Finite-size gap criteria for a spin-1 chain with dilute antiferromagnetic order

On an infinite chain with the spin-1 states |+⟩, |0⟩, |−⟩, Ω has amplitudes ⋯A(s₁)A(s₂)⋯, where
A(+) = [[0,−3/2], [0,0]]
A(0) = [[1,0], [0,1]]
A(−) = [[0,0], [−1,0]]
In H = Σhᵢ, each h projects 2 adjacent sites on the kernel of their density matrix in Ω. Bound the bulk gap Δ.

All bounds are rounded outwards (lower ones down, upper ones up). The percentage width comes from the printed bounds, as does the percentage after “at least”, which is rounded down.

The entries of A(s₁)A(s₂) give the 2-site states that occur in Ω:
(1,1): (3/2)|+−⟩ + |00⟩
(1,2): −(3/2)|+0⟩ − (3/2)|0+⟩
(2,1): −|0−⟩ − |−0⟩
(2,2): |00⟩ + (3/2)|−+⟩
They span 4 of 9 dimensions. Products of length 2 span all 2×2 matrices and 3 sites have exactly 4 zero-energy states. So on any longer stretch those differ only by their end indices, and Ω is the infinite chain's only one. The range of h is the orthogonal complement, spanned by these orthogonal vectors (squared norms in brackets):
φ₁ = |++⟩ (1)
φ₂ = |−−⟩ (1)
φ₃ = |+0⟩ − |0+⟩ (2)
φ₄ = 2|+−⟩ − 3|00⟩ + 2|−+⟩ (17)
φ₅ = |0−⟩ − |−0⟩ (2)

H² is H plus anticommutators, and only those of overlapping terms can be negative. Projectors obey {h₁,h₂} ≥ −c(h₁ + h₂), where c² is the largest eigenvalue x < 1 of h₁h₂. Its distinct blocks with such an x above 0, with the inner products of the unnormalized vectors:
φ₁|0⟩, φ₃|+⟩ against |0⟩φ₁, |+⟩φ₃: [[0,1], [−1,−1]]; (4x − 1)(x − 1) = 0; x = 1/4
φ₁|−⟩, φ₃|0⟩, φ₄|+⟩ against |−⟩φ₁, |0⟩φ₃, |+⟩φ₄: [[0,0,2], [0,−1,−3], [2,3,4]]; (289x − 16)(4x − 1)(x − 1) = 0; x = 1/4
φ₃|−⟩, φ₄|0⟩, φ₅|+⟩ against |−⟩φ₃, |0⟩φ₄, |+⟩φ₅: [[0,−2,1], [2,9,−2], [1,2,0]]; (1156x − 1)(4x − 1)(x − 1) = 0; x = 1/4
So c ≤ 1/2: H² ≥ (1 − 2c)H just fails.

Finite-size criteria. Let εₘ be the least nonzero level of m consecutive terms. Here ε₆ ≥ 0.3270, so for weights wⱼ the translates of (Σwⱼhⱼ)² sum to at least ε₆(Σwⱼ)²H/6, by Cauchy–Schwarz. That sum counts the products of terms n apart with weight qₙ = Σwⱼwⱼ₊ₙ. Compared with q₁H², it lacks only products of commuting terms, which are ≥ 0, and h² = h bounds its excess.
Knabe's flat weights: w = (1, 1, 1, 1, 1, 1), q = (6, 5, 4, 3, 2, 1), so 5H² + H ≥ (6²/6)·0.3270H, and Δ ≥ 0.1924.
Gosset and Mozgunov's j(m + 1 − j): w = (3, 5, 6, 6, 5, 3), q = (140, 126, 96, 61, 30, 9), so 126H² + 14H ≥ (28²/6)·0.3270H, and Δ ≥ 0.228.

The transfer map E(X) = ΣA(s)XA(s)ᵀ is [[4,9], [4,4]]/4 on X₁₁,X₂₂ and 1 on X₁₂ (likewise transposed). From (2x + 1)(x − 1)²(2x − 5) = 0 its top eigenvalue is λ = 5/2, with left eigenvector L = diag(2, 3) and right R = diag(3, 2). The next in modulus is 1, so the correlation length is 1.09.

Upper bound. Superpose, with phases zˣ = e^(ikx), the states in which site x has B in place of A, where B(+) = 0, B(0) = e₁₂, B(−) = −e₂₂ in matrix units eᵢⱼ. A term of H feels only the copies with B under it, and each φ with N ≠ 0 contributes:
φ | N = ⟨φ|BA + zAB⟩ | tr(N†LNR)/‖φ‖²
φ₂ | e₂₁ | 9
φ₄ | −3e₁₂ | 36/17
φ₅ | −e₁₁ + e₂₂ | 6
The sum 291/17, over λ²tr(LR) = 75, is the energy per site: 97/425 at k = 0. Copies 0,1,2,3 sites apart overlap by 1/3, 2/15, 4/75, 8/375, and the Fourier sum of all overlaps is the squared norm per site, 7/9. So Δ ≤ 0.294. The single mode Σₓe^(ikx)(Oₓ − ⟨O⟩)Ω with O = Sᶻ and k = π gives 232/425. Optimizing B on 1, 2, 3, 4, 5 sites (8, 24, 72, 216, 648 parameters, 2 s) gives Δ ≤ 0.293, 0.2816, 0.28111, 0.28106, 0.28106 at k = 0.

The lower bounds from each length follow. A semidefinite program also finds a γ for which H² − γH splits into positive m-term pieces and positive distant products, so Δ ≥ γ.
m | largest matrix | εₘ ≥ | Knabe | Gosset–Mozgunov | unknowns in the program | γ | seconds
2 | 7 | 1/2 | none | none | 5 | none | 0.01
3 | 19 | 0.4067 | 0.110 | 0.148 | 59 | 0.243 | 0.05
4 | 51 | 0.3640 | 0.152 | 0.195 | 525 | 0.2768 | 0.2
5 | 141 | 0.3414 | 0.176 | 0.217 | 4407 | 0.28032 | 21
6 | 393 | 0.3270 | 0.1924 | 0.228 | – | not run | 0.4

So 0.28032 ≤ Δ ≤ 0.28106, a width of 0.26% of the upper bound. The level ε₆ exceeds Δ by at least 16%.

Multiplying A(0) by t and rebuilding h gives these brackets, from γ on 4 terms and B on 4 sites:
t | correlation length | Δ
1/3 | 6.74 | 0.0108 to 0.0110
1/2 | 2.97 | 0.0532 to 0.0536
1 | 1.09 | 0.276 to 0.282
2 | 3.14 | 0.0339 to 0.0482
3 | 6.49 | 0.00689 to 0.0118